The transverse-field Ising model on an open chain of 13, at Γ = 1.5

With Pauli matrices on 13 sites, H = C − Γ Σ Xᵢ and C = Σ J ZᵢZⱼ over 12 bonds:
J = 2 on 1–2, 6–7, 8–9, 10–11
J = 1 on 3–4, 4–5, 9–10, 12–13
J = −1 on 2–3, 5–6, 7–8, 11–12
Bound the lowest energy E₀.

Bounds are rounded outwards (lower ones down, upper ones up), and the values g(b) are rounded down before they are summed. Errors come from the printed bounds.

C is least, −16, in 2 configurations, such as {2,3,5,6,9,11,12} down. So −16 − 13×1.5 = −35.5 ≤ E₀ ≤ −19.5, the energy with every X = 1. Give each site half of its bonds' energy, of size at most ½Σ|J|. Xᵢ anticommutes with that, so E₀ ≥ −√(1.5² + 0.5²) − 5×√(1.5² + 1²) − 7×√(1.5² + 1.5²) ≥ −25.445.

No off-diagonal element is positive, so E₀ ≥ min Hψ/ψ over configurations, for any ψ > 0 (Barta). Take ψ = r^(C/2) with r = 0.741. If flipping site i raises C by 2bᵢ, then Hψ/ψ = Σ g(bᵢ) with g(b) = −b/2 − 1.5×0.741ᵇ, which is at least −2.111 at b = 3, −1.824 at 2, −1.612 at 1, −1.5 at 0, −1.525 at −1, −1.732 at −2, −2.187 at −3. The worst configuration at each value of C:
C | configurations | down spins of the worst | Hψ/ψ
−16 | 2 | {2,3,5,6,9,11,12} | 7g(3) + 5g(2) + g(1) ≥ −25.509
−14 | 16 | {1,4,7,8,10} | 7g(3) + 4g(2) + g(0) + g(−1) ≥ −25.098
−12 | 64 | {2,3,5,6,9,11} | 6g(3) + 4g(2) + g(1) + g(−1) + g(−2) ≥ −24.831
−10 | 176 | {3,5,6,9,11,12} | 6g(3) + 3g(2) + g(1) + g(0) + g(−2) + g(−3) ≥ −25.169
−8 | 376 | {1,2,5,6,9,11,12} | 6g(3) + 2g(2) + g(1) + g(0) + 2g(−2) + g(−3) ≥ −25.077
−6 | 656 | {3,4,5,6,9,11,12} | 6g(3) + g(2) + g(1) + g(0) + 3g(−2) + g(−3) ≥ −24.985
−4 | 960 | {2,3,5,6,12} | 3g(3) + 4g(2) + g(1) + g(0) + g(−1) + 3g(−3) ≥ −24.827
−2 | 1200 | {1,4,7,12} | 2g(3) + 4g(2) + 2g(1) + g(0) + 4g(−3) ≥ −24.99
0 | 1292 | {2,3,5,6,8,9,10,11} | 2g(3) + 4g(2) + g(1) + g(−1) + g(−2) + 4g(−3) ≥ −25.135
2 | 1200 | {2,3,5,6,7,12} | g(3) + 4g(2) + g(1) + g(0) + g(−1) + 5g(−3) ≥ −24.979
4 | 960 | {1,4,6,7,12} | g(3) + 3g(2) + g(1) + 2g(0) + 6g(−3) ≥ −25.317
6 | 656 | {2,3,5,8,9,10,11} | g(3) + 3g(2) + g(0) + g(−1) + g(−2) + 6g(−3) ≥ −25.462
8 | 376 | {1,4,5,8,9,10,11} | g(3) + 2g(2) + g(0) + g(−1) + 2g(−2) + 6g(−3) ≥ −25.37
10 | 176 | {2,3,4,5,8,9,10,11} | g(3) + g(2) + g(0) + g(−1) + 3g(−2) + 6g(−3) ≥ −25.278
12 | 64 | {3,5,8,9,10,11} | g(2) + 2g(0) + g(−1) + 2g(−2) + 7g(−3) ≥ −25.122
14 | 16 | {1,2,6,7,12} | g(1) + g(0) + 4g(−2) + 7g(−3) ≥ −25.349
16 | 2 | {3,4,5,8,9,10,11} | g(−1) + 5g(−2) + 7g(−3) ≥ −25.494
So Barta's bound is E₀ ≥ −25.509.

The eigenvector certifies −23.51234 ≤ E₀ ≤ −23.51233. It has mean X ≈ 0.79, and weight ≈ 0.044 on the 2 minima of C. Optimized Barta and Rayleigh bounds, with sizes counted after symmetry, and errors from that upper end relative to the 4.01233 that it gains below −19.5:
  log ψ ∝ C (1 parameter): −25.500 (50%) and −23.334 (4.4%)
  a weight per bond (12 parameters): −25.372 (46%) and −23.349 (4.1%)
  + ZᵢZⱼ at distance 2 (23 parameters, 0.8 s): −24.151 (16%) and −23.480 (0.81%)
  + all ZᵢZⱼ (78 parameters, 6 s): −23.748 (5.9%) and −23.5084 (0.098%)
  + any function of each bᵢ (78 parameters, 0.4 s): −23.748 (5.9%) and −23.5084 (0.098%)
Minimizing ⟨H⟩ subject only to ⟨O†O⟩ ≥ 0 needs no enumeration. It gives −23.842 (8.2%; 247 moments) with O spanned by 1 and single Paulis, −23.842 (8.2%; 434 moments) with bond ZZ too and −23.542 (0.74%; 2249 moments, 3 s) with all bond strings.

The two simple lower bounds at other fields, each retuned:
Γ | anticommutation ≥ | r | Barta ≥ | E₀ ≤
0.25 | −16.36 | 0.424 | −16.47 | −16.18
1 | −20.81 | 0.664 | −20.92 | −19.12
3 | −42.34 | 0.8508 | −42.35 | −40.99
10 | −131.05 | 0.9514 | −131.06 | −130.59